The scattering length of the finite-range potential r²(1 − r³) in the s wave, bounded by its Born series

In the continuum in three dimensions, H = −∇² + g v(r) (ħ = 1, mass ½), with v(r) = r²(1 − r³) for r < 1 and v = 0 beyond. At zero energy and ℓ = 0 the radial function R approaches 1 − a/r. How tightly do N Born terms confine a at g = −9.8 and g = 30, and what changes with ℓ = 1?

Bounds are rounded outwards (lower ones down, upper ones up), as is the limit on the eigenvalues x, but coefficients in formulas go to the nearest. Percentages, except shares of μ, come from the printed numbers.

Expand R = Σ(−g)ⁿfₙ from the free solution f₀ = 1. Later orders are bounded and solve −fₙ₊₁″ − 2fₙ₊₁′/r = v fₙ with fₙ₊₁′(1) = −fₙ₊₁(1). Then a = m₀g − m₁g² + m₂g³ − …, with mₙ = fₙ₊₁(1).

v f₀ = r² − r⁵
f₁ = 3/28 − r⁴/20 + r⁷/56
m₀ = 3/40 = 0.075
v f₁ = 3r²/28 − 3r⁵/28 − r⁶/20 + 19r⁹/280 − r¹²/56
f₂ = 873/86240 − 3r⁴/560 + 3r⁷/1568 + r⁸/1440 − 19r¹¹/36960 + r¹⁴/11760
m₁ = 1/144 ≈ 0.006944444
v f₂ = 873r²/86240 − 873r⁵/86240 − 3r⁶/560 + 57r⁹/7840 + r¹⁰/1440 − 3r¹²/1568 − 67r¹³/55440 + 31r¹⁶/51744 − r¹⁹/11760
f₃ = 308311/325987200 − 873r⁴/1724800 + 873r⁷/4829440 + r⁸/13440 − 19r¹¹/344960 − r¹²/224640 + r¹⁴/109760 + 67r¹⁵/13305600 − 31r¹⁸/17696448 + r²¹/5433120
m₂ = 8449/13041600 ≈ 0.0006478500
m₃ ≈ 0.00006046690, m₄ ≈ 5.643849×10⁻⁶, m₅ ≈ 5.267860×10⁻⁷

These are moments of a positive measure μ on the eigenvalues x of the Birman–Schwinger kernel K = √v (−∇²)⁻¹ √v, and a = ∫ g dμ/(1 + gx). Here Tr K = 3/28 ≈ 0.10714 and Tr K² = 27/3080 ≈ 0.0087662, which exceeds each x², so 0 < x < 1/10.6. For g > −10.6, Jensen's inequality for dμ shows that (3g/40)/(1 + 5g/54) is below a for repulsion and above it for attraction. For x dμ it gives a ≤ 3g/40 − (g²/144)/(1 + 25347g/271700). For (1 − 10.6x)dμ, whose mean is (m₁ − 10.6m₂)/(m₀ − 10.6m₁) = 15109/271700, it gives a ≥ 0.00338305g/(1 + 15109g/271700) + 0.0716169g/(1 + 5g/53). With m₀m₂ − m₁² = 5119/14084928000, m₀m₃ − m₁m₂ ≈ 3.6059×10⁻⁸ and m₁m₃ − m₂² ≈ 1.9945×10⁻¹⁰, the two-point Gauss rule sharpens the first formula to (3g/40 + 0.000496860g²)/(1 + 0.0992174g + 0.000548796g²). Decimals are shown rounded, while these formulas, the Born sums and the bounds use unrounded ones. The tables use such rules for N moments, fixing nodes at the ends of the range as needed (Radau, Lobatto), and gaps are relative to a as found by direct integration.

At g = −9.8 the sector has no bound state, since 9.8 < 10.6:
N | Born sum | lower | upper | gap
1 | −0.7350 | −9.74 | −0.73 | 105%
2 | −1.402 | −9.58 | −7.93 | 19%
3 | −2.012 | −9.38 | −8.512 | 10%
4 | −2.569 | −8.85 | −8.55083 | 3.5%
5 | −3.080 | −8.5544 | −8.5511051 | 0.039%
6 | −3.546 | −8.551170 | −8.551110135 | 0.00070%
Direct integration (uncertified) gives −8.551110157, so the four-term sum misses by 70% and the Gauss rule by 0.0033%.

At g = 30 the series diverges, its radius being below m₀/m₁ ≈ 10.80:
N | Born sum | lower | upper | gap
1 | 2.250 | 0.587 | 2.25 | 276%
2 | −4.000 | 0.5955 | 0.619 | 3.9%
3 | 13.49 | 0.5989 | 0.6048 | 0.98%
4 | −35.49 | 0.603335 | 0.60428 | 0.16%
5 | 101.7 | 0.603341 | 0.6033583 | 0.0029%
Direct integration (uncertified) gives 0.6033571, so the upper bound has 98% of the slack at N = 4. The hard sphere's a ≤ 1 beats the upper bound up to N = 1.

With ℓ = 1, R approaches r − a/r², R/r = Σ(−g)ⁿfₙ, f₀ = 1 and −fₙ₊₁″ − 4fₙ₊₁′/r = v fₙ with fₙ₊₁′(1) = −3fₙ₊₁(1):
v f₀ = r² − r⁵
f₁ = 1/28 − r⁴/28 + r⁷/70
m₀ = 1/70 ≈ 0.01428571
v f₁ = r²/28 − r⁵/28 − r⁶/28 + r⁹/20 − r¹²/70
f₂ = 83/86240 − r⁴/784 + r⁷/1960 + r⁸/2464 − r¹¹/3080 + r¹⁴/16660
m₁ = 31/91630 ≈ 0.0003383171
m₂ = 1289/153938400, m₃ ≈ 2.086410×10⁻⁷
Now Tr K = 1/28 ≈ 0.035714 and Tr K² = 1/1540 ≈ 0.00064935, so 0 < x < 1/39. For g > −39, 0.00188146g/(1 + 603g/56000) + 0.0124043g/(1 + g/39) ≤ a ≤ g/70 − (31g²/91630)/(1 + 1289g/52080). At g = −9.8 that is −0.182974 ≤ a ≤ −0.182896, around the integrated −0.18292021, a gap of 0.043% instead of 10%. The Gauss rule (g/70 + 0.0000703707g²)/(1 + 0.0286081g + 0.0000913604g²) gives a ≤ −0.18292005. Numerically, the largest x is 1/40.08 instead of 1/10.71, and its share of μ 94% instead of 99%.